Glauber dynamics of a lattice gas on the square lattice with diagonals

Every site of the square lattice with diagonals (each site has 4 axial bonds and 4 diagonal bonds) has a particle (●) or none (○). A configuration's weight has a factor 2 per axial bond with both ends occupied, 1/2 per diagonal bond with both ends occupied and 2 per particle. At rate 1 each site is redrawn given the rest. Bound the generator's least nonzero decay rate Δ, for all large periodic systems whose sides are multiples of 6 cells.

All bounds and ranges are rounded outwards (lower limits down, upper ones up). The percentage width comes from the printed bounds.

Dobrushin's bound. A one-site difference between two coupled copies heals at rate 1. It spreads to a neighbour no faster than its influence, the total variation by which it changes that neighbour's law. So Δ ≥ 1 − Σ influence. Throughout, outside neighbours are treated as independent, even if shared or adjacent, which only adds cases. A site's law, as one neighbour (the partner) changes, with one row for each value of its odds:
other neighbours | odds ●:○ without the partner | P(●) if the partner is ●, ○ | influence
axial bond:
axial ●●●, diagonal ●●●● | 1:1 | 2/3, 1/2 | 1/6
axial ●●●, diagonal ●●●○ | 2:1 | 4/5, 2/3 | 2/15
axial ●●●, diagonal ●●○○ | 4:1 | 8/9, 4/5 | 4/45
axial ●●●, diagonal ●○○○ | 8:1 | 16/17, 8/9 | 8/153
axial ●●●, diagonal ○○○○ | 16:1 | 32/33, 16/17 | 16/561
axial ●●○, diagonal ●●●● | 1:2 | 1/2, 1/3 | 1/6
axial ●○○, diagonal ●●●● | 1:4 | 1/3, 1/5 | 2/15
axial ○○○, diagonal ●●●● | 1:8 | 1/5, 1/9 | 4/45
diagonal bond:
axial ●●●●, diagonal ●●● | 4:1 | 2/3, 4/5 | 2/15
axial ●●●●, diagonal ●●○ | 8:1 | 4/5, 8/9 | 4/45
axial ●●●●, diagonal ●○○ | 16:1 | 8/9, 16/17 | 8/153
axial ●●●●, diagonal ○○○ | 32:1 | 16/17, 32/33 | 16/561
axial ●●●○, diagonal ●●● | 2:1 | 1/2, 2/3 | 1/6
axial ●●○○, diagonal ●●● | 1:1 | 1/3, 1/2 | 1/6
axial ●○○○, diagonal ●●● | 1:2 | 1/5, 1/3 | 2/15
axial ○○○○, diagonal ●●● | 1:4 | 1/9, 1/5 | 4/45
Here 1 − (4·1/6 + 4·1/6) is −1/3, so it fails.

Pairs. Minus the generator is a sum H of projectors hₓ = 1 − (conditional average over site x), which commute unless adjacent, so H² ≥ H + Σ{h,h′} over bonds. Also {h,h′} ≥ −c(h + h′), with c the two sites' maximal correlation given the rest. The largest distinct values:
bond | their odds without each other | joint weights | c²
axial | 1:1, 1:1 | [[2,1], [1,1]] | 1²/(3·2·3·2) = 1/36
diagonal | 2:1, 2:1 | [[2,2], [2,1]] | 2²/(4·3·4·3) = 1/36
So the largest c on each bond equals the largest influence, and this gains nothing on Dobrushin.

Clusters. A semidefinite program shares the products in H² among the bonds and the connected sets of k sites, so that each set's Σb{h,h′} + Σah is ≥ 0 for every boundary. Then Δ ≥ 1 − Σa, summed over the sets that contain a site.
k | shapes | boundary cases | Δ ≥ (each a constant) | Δ ≥ (each a depends on the neighbours) | unknowns in the latter | seconds
2 | 2 | 72 | fails (≈ −0.33) | fails (≈ −0.21) | 32 | 0.03
3 | 4 | 1220 | 0.249 | 0.289 | 224 | 3
Without the positive products of non-neighbours, k = 3 gives 0.289.

Upper bound. Δ ≤ ⟨H²⟩/⟨H⟩ for any test function. Take Σεₓuₓ, with u = 1, 0 on ●, ○ and ε having phases in multiples of π/3 whose differences have mean cosine 0 on axial bonds and −1 on diagonal bonds (averaging over the pattern's symmetric images gives every such bond that mean). With dₓ = hₓuₓ, the ratio is 1 + 2Σ_bonds Re(ε*ε′)⟨dd′⟩/Σ_sites |ε|²⟨d²⟩. Each average lies between its extremes over all boundary conditions of a surrounding patch:
patch | ⟨d²⟩ | ⟨dd′⟩ axial | ⟨dd′⟩ diagonal | Δ ≤
14 sites (0.06 s) | 0.119 to 0.227 | −0.036 to −0.0167 | 0.0154 to 0.0344 | 0.729
20 sites (0.9 s) | 0.152 to 0.223 | −0.0342 to −0.0188 | 0.0169 to 0.0337 | 0.697
Per cell, the last is 1 + (−4·0.0169)/(0.223). So 0.289 ≤ Δ ≤ 0.697, a width of 59% of the upper bound.